An exciton in a square quantum well

An electron and a hole with m_h/m_e = 1 lie between hard walls at z = 0 and 1.5. With p their relative momentum in the plane and r their distance, H = ½p² − 0.25∂²/∂z_e² − 0.25∂²/∂z_h² − 1/r, in effective atomic units. In the continuum, enclose E, the third level with L_z = 0 that is even about the midplane, measured from (2/9)π².

Bounds are rounded outwards (lower ones down, upper ones up), with the costs Δ rounded down, and θ and the lowest K up. Percentages come from the printed bounds, and the one after “at most” is rounded up.

With ρ the distance in the plane, 1/r ≤ 1/ρ gives the two-dimensional level n = 5/2, E ≥ −2/25.

Subband n is sin(nπz/1.5). The next six pairs of electron and hole subbands of even parity, (2, 2), (1, 3), (3, 1), (3, 3), (2, 4) and (4, 2), cost 3, 4, 4, 8, 9 and 9 times (2/9)π² more than the lowest, or at least Δ = 6.57, 8.77, 8.77, 17.5, 19.7 and 19.7. Hydrogen's ground state gives ⟨1/r⟩ ≤ √(2⟨K⟩) for the whole kinetic energy K. The ratio of that bound to K's excess over the threshold falls as K grows. So in the higher subbands it is greatest at their lowest K, about 8.78, where it's √17.56/6.57 ≤ θ = 0.64. So 0.36Δ is left after the attraction. Let V(ρ) be the elements of 1/r from the lowest subband, with V₁ the diagonal one. Keeping that subband alone, the planar well of depth V₁ bounds E from above. Completing a square with each higher subband's remaining cost gives the deeper well W = V₁ + ΣV²/(0.36Δ), which bounds it from below. The table shows three of the V. Its W sums five, unrounded, and charges the rest of the variance to the sixth Δ.
ρ | 1/ρ | V₁ | V to (2, 2) | V to (1, 3) | V to (3, 1) | variance of 1/r | W | 0.99/ρ + 0.0015
0.06 | 16.7 | 5.35 | 2.1 | −1.1 | −1.1 | 18 | 9.66 | 16.5
0.1 | 10.0 | 4.36 | 1.5 | −0.80 | −0.80 | 7.1 | 6.26 | 9.90
0.2 | 5.00 | 3.09 | 0.81 | −0.44 | −0.44 | 1.5 | 3.55 | 4.95
0.5 | 2.00 | 1.68 | 0.22 | −0.12 | −0.12 | 0.084 | 1.71 | 1.98
0.9 | 1.11 | 1.03 | 0.064 | −0.037 | −0.037 | 0.0070 | 1.04 | 1.10
2 | 0.500 | 0.491 | 0.0081 | −0.0047 | −0.0047 | 1.1e-4 | 0.491 | 0.497
4 | 0.250 | 0.249 | 0.0011 | −6.5e-4 | −6.5e-4 | 2.1e-6 | 0.249 | 0.249
7 | 0.143 | 0.143 | 2.1e-4 | −1.2e-4 | −1.2e-4 | 7.7e-8 | 0.143 | 0.143
10 | 0.100 | 0.0999 | 7.3e-5 | −4.3e-5 | −4.3e-5 | 9.1e-9 | 0.0999 | 0.101
30 | 0.0333 | 0.0333 | 2.7e-6 | −1.6e-6 | −1.6e-6 | 1.3e-11 | 0.0333 | 0.0345
The last column is proved to exceed W, so E ≥ −0.0015 − 0.99²/(2·2.5²) ≥ −0.0800, which gains nothing. The mean squared separation along z is 2.25·(1/6 − 1/π²) ≈ 0.147, so far out V₁ ≈ 1/ρ − 0.0735/ρ³.

Fine staircases put V₁'s level between −0.06718 and −0.06702, so E ≤ −0.06702. All the V² add up to the variance of 1/r in the lowest subband, so W's sum can stop after a few terms, with the remainder charged to the next Δ:
terms | next Δ | lower | gap/binding | seconds
0 | 6.57 | −0.07440 | 11% | 0.7
1 | 8.77 | −0.07275 | 8.5% | 0.8
2 | 8.77 | −0.07275 | 8.5% | 0.7
3 | 17.5 | −0.07093 | 5.8% | 0.7
5 | 19.7 | −0.07078 | 5.6% | 0.6
So one subband misses at most 5.7% of the binding energy, which is taken at the upper bound. The staircases' own error is 4.3% of the last gap.

The one-subband state has ⟨ρ⟩ ≈ 11.3 and ⟨V₁⟩ ≈ 0.127, and ⟨V²⟩/Δ is 0.0034/6.57 ≈ 5.2e-4 for (2, 2), 9.6e-4/8.77 ≈ 1.1e-4 for (1, 3), 9.6e-4/8.77 ≈ 1.1e-4 for (3, 1), 0.0015/17.5 ≈ 8.6e-5 for (3, 3) and 3.7e-4/19.7 ≈ 1.9e-5 for (2, 4) (uncertified).

Scaling the width, with each E measured from its own subband:
width | θ | lower | upper | gap/binding
0.45 | 0.2 | −0.073927 | −0.073673 | 0.34%
0.9 | 0.39 | −0.071179 | −0.070245 | 1.3%
1.2 | 0.52 | −0.07041 | −0.06850 | 2.8%
1.5 | 0.64 | −0.07078 | −0.06702 | 5.6%
1.8 | over 0.75 | not tried | – | –